Bosons with three-body repulsion on the body-centred tetragonal lattice at filling 2

Each site of the infinite body-centred tetragonal lattice (square layers, each site above the centre of a square) holds any number of bosons, n = b†b. A site has 4 in-plane bonds and 8 interlayer bonds.
H = −Σ_in-plane K_ij − 2 Σ_interlayer K_ij + Σ u_i, with K_ij = b_i†b_j + h.c. and u = −20n(n − 1) + (100/3)n(n − 1)(n − 2).
Bound e, the lowest energy per site at mean density ⟨n⟩ = 2.

Bounds and percentage ranges are rounded outwards (lower ends down, upper ends up). Gaps and other percentages come from the printed numbers.

Anderson's bound writes H as a sum of overlapping cluster Hamiltonians h, each at least its lowest level. Single bonds need no chemical potential here. Each h conserves N = Σ n, so small N can be diagonalized (levels at or near the minimum are rounded down, to certified floors). For the tail of large N, h is bounded by a sum of one-site floors, since ±K_ij ≤ n_i + n_j.
An in-plane bond has h = −K₁₂ + 0.05(u₁ + u₂). On |2, 2⟩, |3, 1⟩, |4, 0⟩ (symmetrized) it is [−4, −2√3, 0; −2√3, 4, −2; 0, −2, 28]. For N = 0…4 the lowest levels are 0, −1, −3.236, −4.359, −5.3064. For whole n the floor is (5/3)n³ − 6n² + (10/3)n ≥ 5n − 14 on each end, so h ≥ 5N − 28, which is at least −3 from N = 5 on.
An interlayer bond has 2 times the h of an in-plane bond.
So e ≥ 2 × (−5.3064) + 4 × (−10.6128) ≥ −53.064.

Trial states bound e from above. The best Gutzwiller product of one-site states that was found has probabilities P(0), P(1), … ≈ 0.001, 0.055, 0.888, 0.056, <0.001, … with |⟨b⟩| = 0.71. From its unrounded amplitudes, on-site energy −30.9749 and hopping −10.0909 give e ≤ −41.065. Products of clusters of 2 sites, holding 1/8 of the interlayer bonds, give −41.147. Those of 3 sites, holding 1/6 of the in-plane bonds and 1/6 of the interlayer bonds, give −41.192. Those of 4 sites, holding 1/4 of the in-plane bonds and 1/4 of the interlayer bonds, give −41.263. A pair gas starts from n = 2 everywhere, with energy −40. Exciting a bond to (|3, 1⟩ + |1, 3⟩)/√2 costs Δ = 160, with matrix element τ = 2√3 and 4√3 on in-plane and interlayer bonds. Let ψ be the square root of a distribution that excites disjoint bonds with weight y² each, y = 0.021 and 0.042. As ψ ≥ 0 and no off-diagonal element of H is positive, other hops can be dropped, and a bond that is excited with probability w adds at most w(Δ − 2τ/y). The monomer–dimer recursion gives w ≥ 0.00042768 and 0.0017129. With 2 and 4 bonds per site that adds at most −1.3095, so e ≤ −41.309.

In the table, a cluster's bonds first have equal weights within a class, each with its share of its ends. Then each u, n and bond gets its own weight. The chemical potential is optimized for every entry. Sectors up to the listed N are certified one by one, on symmetric states, which hold the lowest level by Perron–Frobenius. A 4-clique is four mutually bonded sites. Gaps from the reweighted bounds to −41.309 are relative to T = 2.54, the size of the retained hopping energy in the pair gas.
clusters | sites | N ≤ | states in the largest sector | e ≥ (equal) | e ≥ (reweighted) | gap | seconds
bonds | 2, 2 | 24 | 13 | −53.064 | −53.064 | 463% | 0.2
triangles | 3 | 9 | 30 | −49.186 | −49.089 | 306% | 0.1
4-cliques | 4 | 12 | 72 | −47.369 | −47.369 | 239% | 0.08

At the optimum the 4-site cluster has N = 8. Thus −47.369 ≤ e ≤ −41.309, and the Gutzwiller bound is too high by 9.6% to 249% of T.

With the hopping scaled by s, using reweighted 4-cliques:
s | e ≥ | Gutzwiller e ≤ | its largest |⟨b⟩|
1/4 | −40.368 | −40.000 | 0
1/2 | −41.604 | −40.000 | 0
3/4 | −43.901 | −40.000 | 0
5/4 | −51.955 | −44.569 | 0.93
3/2 | −57.480 | −49.427 | 1.03
2 | −70.521 | −61.354 | 1.14
As e is concave in s, the true hopping energy at s = 1 is at least (−70.521 + 41.309)/1 = −29.212 and at most (−41.309 + 40.368)/0.75 < −1.254.